Lower bounds from smaller clusters, for charges (+2, −2, −2, +3) of masses (3, 1.5, 1.5, 1) in a plane

Four point charges move in a continuous plane, with H = Σ pᵢ²/2mᵢ + Σᵢ<ⱼ qᵢqⱼ/rᵢⱼ and ħ = 1. Particles 1 to 4 have charges +2, −2, −2, +3 and masses 3, 1.5, 1.5, 1. E is the bottom of the spectrum, at zero total momentum, with identical particles symmetric in space. Labels such as 12 name groups of particles. Bound E by splitting H.

Bounds are rounded outwards (lower ones down, upper ones up). Gaps, and percentages of them, come from the printed numbers.

If H is split into pieces, E is at least the sum of their ground energies. An attraction −g/r with kinetic energy νk²/2, where the momentum k is conjugate to the separation, has the ground energy −2g²/ν. An isolated pair has ν = 1/mᵢ + 1/mⱼ:
attracting pairs | g | ν | energy alone
12, 13 | 4 | 1 | −32
24, 34 | 6 | 5/3 | −43.2

Drop the repulsions (14, 23) and divide each particle's kinetic energy equally among its attractions. Rounded down, the pairs get ν₁₂ = ν₁₃ = 0.5; ν₂₄ = ν₃₄ = 5/6, so E ≥ −2[2 × 16/0.5 + 2 × 36/(5/6)] = −300.80. Better, particle 1 gives 0.5 to 12 and 0.5 to 13; 2 gives 0.55 to 12 and 0.45 to 24; 3 gives 0.55 to 13 and 0.45 to 34; 4 gives 0.5 to 24 and 0.5 to 34. Then ν₁₂ = ν₁₃ = 8/15; ν₂₄ = ν₃₄ = 0.8, and E ≥ −2[2 × 16/(8/15) + 2 × 36/0.8] = −300.00.

At zero total momentum p₁ can be eliminated, and any combination Σcₙpₙ with cⱼ − cᵢ = 1 (and c₁ = 0) is conjugate to the separation of i and j. A semidefinite program picks
k₁₂ = p₂ + 0.33p₃ + 0.524p₄, ν₁₂ = 0.719
k₁₃ = 0.33p₂ + p₃ + 0.524p₄, ν₁₃ = 0.719
k₂₄ = −0.378p₂ + 0.154p₃ + 0.622p₄, ν₂₄ = 1.21
k₃₄ = 0.154p₂ − 0.378p₃ + 0.622p₄, ν₃₄ = 1.21
To three decimals, Σνk² is 0.999p₂² + 0.999p₃² + 1.331p₄² + 0.667p₂·p₃ + 0.665p₂·p₄ + 0.665p₃·p₄, and twice the kinetic energy is p₂² + p₃² + 1.333p₄² + 0.667p₂·p₃ + 0.667p₂·p₄ + 0.667p₃·p₄. Unrounded, the latter minus the former is positive semidefinite. So E ≥ −2[2 × 16/0.719 + 2 × 36/1.21] ≥ −208.03.

A triple can also keep part of a repulsion. Each takes a positive part of the kinetic form, which fixes its three ν (rounded here, with their shares of the isolated values; the rest of each is spent in triples that lack that pair). Its energy is at least inf (hφ)/φ for its Hamiltonian h and any φ > 0 (Barta). Here log φ is a polynomial of 255 terms in compactified distances, and Bernstein expansions verify the infimum. With optimized shares:
123: potential −1.44/r₁₂ − 1.44/r₁₃ + 1.44/r₂₃, with ν₁₂ = 0.3422 (34%), ν₁₃ = 0.3422 (34%), ν₂₃ = 0.0781 (5.9%). Its pair 12 alone would have −12.12, and the triple is above −14.624.
124 (and likewise 134): potential −2.56/r₁₂ − 3.24/r₂₄ + 3/r₁₄, with ν₁₂ = 0.5997 (60%), ν₂₄ = 0.8252 (50%), ν₁₄ = 0.1671 (13%). Its pair 24 alone would have −25.44, and the triple is above −28.260.
234: potential −2.76/r₂₄ − 2.76/r₃₄ + 2.56/r₂₃, with ν₂₄ = 0.7588 (46%), ν₃₄ = 0.7588 (46%), ν₂₃ = 0.1124 (8.4%). Its pair 24 alone would have −20.08, and the triple is above −25.922.
So E ≥ −14.624 − 2 × 28.260 − 25.922 ≥ −97.07.

From above, 200 correlated Gaussians give E ≤ −82.75, in ball arithmetic. Relative to that energy:
pieces | E ≥ | gap | seconds
pairs, equal shares | −300.80 | 264% | –
pairs, tuned shares | −300.00 | 263% | –
pairs, mixed momenta | −208.03 | 151% | 0.02
triples | −97.07 | 17% | 130
Thus −97.07 ≤ E ≤ −82.75, from the row for triples. Triples close 89% of the gap that pairs leave.

The rest is uncertified. The triples' own trial energies add up to −95.83, so up to about 8.7% of their gap comes from bounding them, and the rest from the splitting. With the repulsions dropped, the best triples would give about −200. In the Gaussian state the repulsion is 37.0 (14) and 27.5 (23), or 51% of the pairs' gap of 125.28. Each triple's mean in that state exceeds its bound. The last column is the loss, relative to |E|, of the best splitting without that triple and its copies.
triple | mean | excess, over all copies | loss without it
123 | −11.916 | 2.708 | 2.4%
124 (×2) | −24.642 | 7.236 | 63%
234 | −21.555 | 4.367 | 16%

The relaxations' optimal ⟨1/r⟩, beside the Gaussian state's:
pairs | coupling | pairs' optimum | triples' optimum | Gaussians
12, 13 | −4 | 22.3 | 13 | 11.7
14 | +6 | dropped | 5.5 | 6.16
23 | +4 | dropped | 5.7 | 6.88
24, 34 | −6 | 19.8 | 12 | 11.4